Finite-size gap criteria for a 5-state chain with a matrix-product ground state

On an infinite chain with the states |0⟩, |1⟩, |2⟩, |3⟩, |4⟩, Ω has amplitudes ⋯A(s₁)A(s₂)⋯, where
A(0) = [[1,1,0], [0,−1,0], [0,0,−2]]
A(1) = [[0,0,0], [1,0,0], [0,0,1]]
A(2) = [[2,−2,0], [−1,−1,0], [0,0,−1]]
A(3) = [[0,0,1], [0,0,−2], [1,−1,0]]
A(4) = [[0,0,0], [0,0,1], [1,−1,0]]
In H = Σhᵢ, each h projects 2 adjacent sites on the kernel of their density matrix in Ω. Bound the bulk gap Δ.

All bounds are rounded outwards (lower ones down, upper ones up). The percentage after “at least” comes from the printed bounds, and is rounded down.

The entries of A(s₁)A(s₂) give the 2-site states that occur in Ω:
(1,1): |00⟩ + |01⟩ + |02⟩ + 2|20⟩ − 2|21⟩ + 6|22⟩ + |33⟩ + |34⟩
(1,2): −3|02⟩ + 4|20⟩ − 2|22⟩ − |33⟩ − |34⟩
(1,3): −|03⟩ + |04⟩ + 6|23⟩ − 2|24⟩ − 2|30⟩ + |31⟩ − |32⟩
(2,1): −|01⟩ + |02⟩ + |10⟩ + 2|12⟩ − |20⟩ − |21⟩ − |22⟩ − 2|33⟩ − 2|34⟩ + |43⟩ + |44⟩
(2,2): |00⟩ + |02⟩ + |10⟩ − 2|12⟩ + 3|22⟩ + 2|33⟩ + 2|34⟩ − |43⟩ − |44⟩
(2,3): 2|03⟩ − |04⟩ + |13⟩ + |23⟩ − |24⟩ + 4|30⟩ − 2|31⟩ + 2|32⟩ − 2|40⟩ + |41⟩ − |42⟩
(3,1): −2|03⟩ − 2|04⟩ + |13⟩ + |14⟩ − |23⟩ − |24⟩ + |30⟩ − |31⟩ + 3|32⟩ + |40⟩ − |41⟩ + 3|42⟩
(3,2): 2|03⟩ + 2|04⟩ − |13⟩ − |14⟩ + |23⟩ + |24⟩ + 2|30⟩ − |32⟩ + 2|40⟩ − |42⟩
(3,3): 4|00⟩ − 2|01⟩ + 2|02⟩ − 2|10⟩ + |11⟩ − |12⟩ + 2|20⟩ − |21⟩ + |22⟩ + 3|33⟩ − |34⟩ + 3|43⟩ − |44⟩
They span 9 of 25 dimensions. Products of length 2 span all 3×3 matrices and 3 sites have exactly 9 zero-energy states. So on any longer stretch those differ only by their end indices, and Ω is the infinite chain's only one. The range of h is the orthogonal complement, spanned by these vectors:
|33⟩ − |34⟩ − |43⟩ + |44⟩; |11⟩ − |12⟩ − |33⟩ + |34⟩ + |43⟩ + |44⟩; |00⟩ − |01⟩ − |10⟩ − |33⟩ + |34⟩ − |43⟩ + |44⟩; |00⟩ + |01⟩ − |02⟩ − |11⟩ − |12⟩ − |20⟩ − |21⟩ − |34⟩; |11⟩ + |12⟩ − 2|21⟩ − |22⟩ + |33⟩ + |34⟩ − |43⟩; |00⟩ − |01⟩ − 2|02⟩ + |11⟩ + |12⟩ − |20⟩ + |21⟩ + |22⟩; 2|02⟩ − |10⟩ + |11⟩ − |12⟩ + |20⟩ + |21⟩ − 2|33⟩ − |43⟩; 2|00⟩ + 2|01⟩ + |10⟩ + |12⟩ − |22⟩ + 2|34⟩ + |43⟩ + |44⟩
|13⟩ − |31⟩ − |32⟩ − |41⟩; |31⟩ + |32⟩ − |41⟩ − |42⟩; |03⟩ + |13⟩ + |14⟩ − |32⟩ + |42⟩; |30⟩ + |31⟩ − |32⟩ − |40⟩ − |41⟩ + |42⟩; |03⟩ + |13⟩ − 2|14⟩ − |30⟩ − |31⟩ + |42⟩; |04⟩ − 2|13⟩ + |14⟩ + |32⟩ − |40⟩ − |41⟩; 2|04⟩ + |13⟩ − |23⟩ − 2|24⟩; 2|03⟩ − 2|04⟩ − |13⟩ − |24⟩ − |30⟩ + |40⟩

H² is H plus anticommutators, and only those of overlapping terms can be negative. Projectors obey {h₁,h₂} ≥ −c(h₁ + h₂), where c² is the largest eigenvalue x < 1 of h₁h₂. Its distinct blocks with such an x above 0:
On the 63 states connected to |000⟩ h₁ and h₂ have ranks 40 and 40; x = 0.782
On the 62 states connected to |003⟩ h₁ and h₂ have ranks 40 and 40; x = 0.820
So c ≤ 0.906: H² ≥ (1 − 2c)H has coefficient −0.812 and fails.

Finite-size criteria. Let εₘ be the least nonzero level of m consecutive terms. Here ε₃ ≥ 0.0979, so for weights wⱼ the translates of (Σwⱼhⱼ)² sum to at least ε₃(Σwⱼ)²H/3, by Cauchy–Schwarz. That sum counts the products of terms n apart with weight qₙ = Σwⱼwⱼ₊ₙ. Compared with q₁H², it lacks only products of commuting terms, which are ≥ 0, and h² = h bounds its excess.
Knabe's flat weights: w = (1, 1, 1), q = (3, 2, 1), so 2H² + H ≥ (3²/3)·0.0979H, which is empty unless ε₃ > 1/3.
Gosset and Mozgunov's j(m + 1 − j): w = (3, 4, 3), q = (34, 24, 9), so 24H² + 10H ≥ (10²/3)·0.0979H, which is empty unless ε₃ > 3/10.

The transfer map E(X) = ΣA(s)XA(s)ᵀ is [[5,−3,−3,5,1], [−2,−3,2,1,−2], [−2,2,−3,1,−2], [2,1,1,2,5], [2,−2,−2,2,6]] on X₁₁,X₁₂,X₂₁,X₂₂,X₃₃ and [[−4,0,1,−1], [2,3,−1,1], [1,−1,−4,0], [−1,1,2,3]] on X₁₃,X₂₃,X₃₁,X₃₂. From (x + 5)(x² + 3x − 13)(x² − x − 11)(x⁴ − 12x³ − 5x² + 232x − 480) = 0 its top eigenvalue is λ = 10.87, with left eigenvector L = [[1,−0.4130,0], [−0.4130,0.7720,0], [0,0,1.337]] and right R = [[1,−0.2640,0], [−0.2640,0.6762,0], [0,0,0.9052]]. The next in modulus is −5.41, so the correlation length is 1.43.

One site has density matrix [[0.2136,−0.0786,0.0962,0,0], [−0.0786,0.0618,−0.0880,0,0], [0.0962,−0.0880,0.3570,0,0], [0,0,0,0.2539,0.0367], [0,0,0,0.0367,0.1137]]. A single mode Σₓe^(ikx)(Oₓ − ⟨O⟩)Ω is orthogonal to Ω, so Δ is at most its energy f/S, where f and S are the Fourier sums over all x of ⟨O₀†HOₓ⟩ and of the connected Cₓ = ⟨O₀†Oₓ⟩. Cₓ and S come from unrounded values. The 9 best distinct bounds from the |s⟩⟨t|, with k the best multiple of π/2 or π/3 for each O:
O | ⟨O⟩ | C₀, C₁, C₂ | f | k | S | Δ ≤
|0⟩⟨1| | −0.0786 | 0.0556, 0.00521, 0.00192 | 0.0572 + 0.0227 cos k | π | 0.0478 | 0.722
|0⟩⟨2| | 0.0962 | 0.348, −0.0146, 0.00492 | 0.2959 + 0.1288 cos k | π | 0.3987 | 0.420
|0⟩⟨3| | 0 | 0.254, 0.0345, 0.0221 | 0.218 − 0.000526 cos k | 0 | 0.380 | 0.573
|2⟩⟨0| | 0.0962 | 0.204, −0.0146, 0.00492 | 0.1898 + 0.01526 cos k | π | 0.2554 | 0.684
|2⟩⟨2| | 0.357 | 0.230, 0.0608, 0.0242 | 0.1718 + 0.02883 cos k | 0 | 0.4164 | 0.482
|2⟩⟨3| | 0 | 0.254, −0.0415, 0.0238 | 0.1924 + 0.03705 cos k | π | 0.4418 | 0.352
|2⟩⟨4| | 0 | 0.114, −0.0183, 0.00625 | 0.0836 + 0.00847 cos k | π | 0.168 | 0.448
|3⟩⟨0| | 0 | 0.214, 0.0345, 0.0221 | 0.2038 + 0.02435 cos k | 0 | 0.3394 | 0.673
|3⟩⟨2| | 0 | 0.357, −0.0415, 0.0238 | 0.339 − 0.0189 cos k | π | 0.545 | 0.657
Optimizing a plane wave of one tensor B that replaces the A's on 1, 2, 3 sites (36, 180, 900 parameters, 6 s) gives Δ ≤ 0.102, 0.0876, 0.0868 at k = π.

The lower bounds from each length follow, but no length makes a finite-size criterion positive. A semidefinite program also looks for a γ for which H² − γH splits into positive m-term pieces and positive distant products, so Δ ≥ γ.
m | largest matrix | εₘ ≥ | unknowns in the program | γ | seconds
2 | 63 | 0.0945 | 72 | fails (≈ −0.36) | 0.05
3 | 313 | 0.0979 | – | not run | 0.07

So Δ ≤ 0.0868, and none of these lower bounds is positive. The level ε₃ exceeds Δ by at least 12%.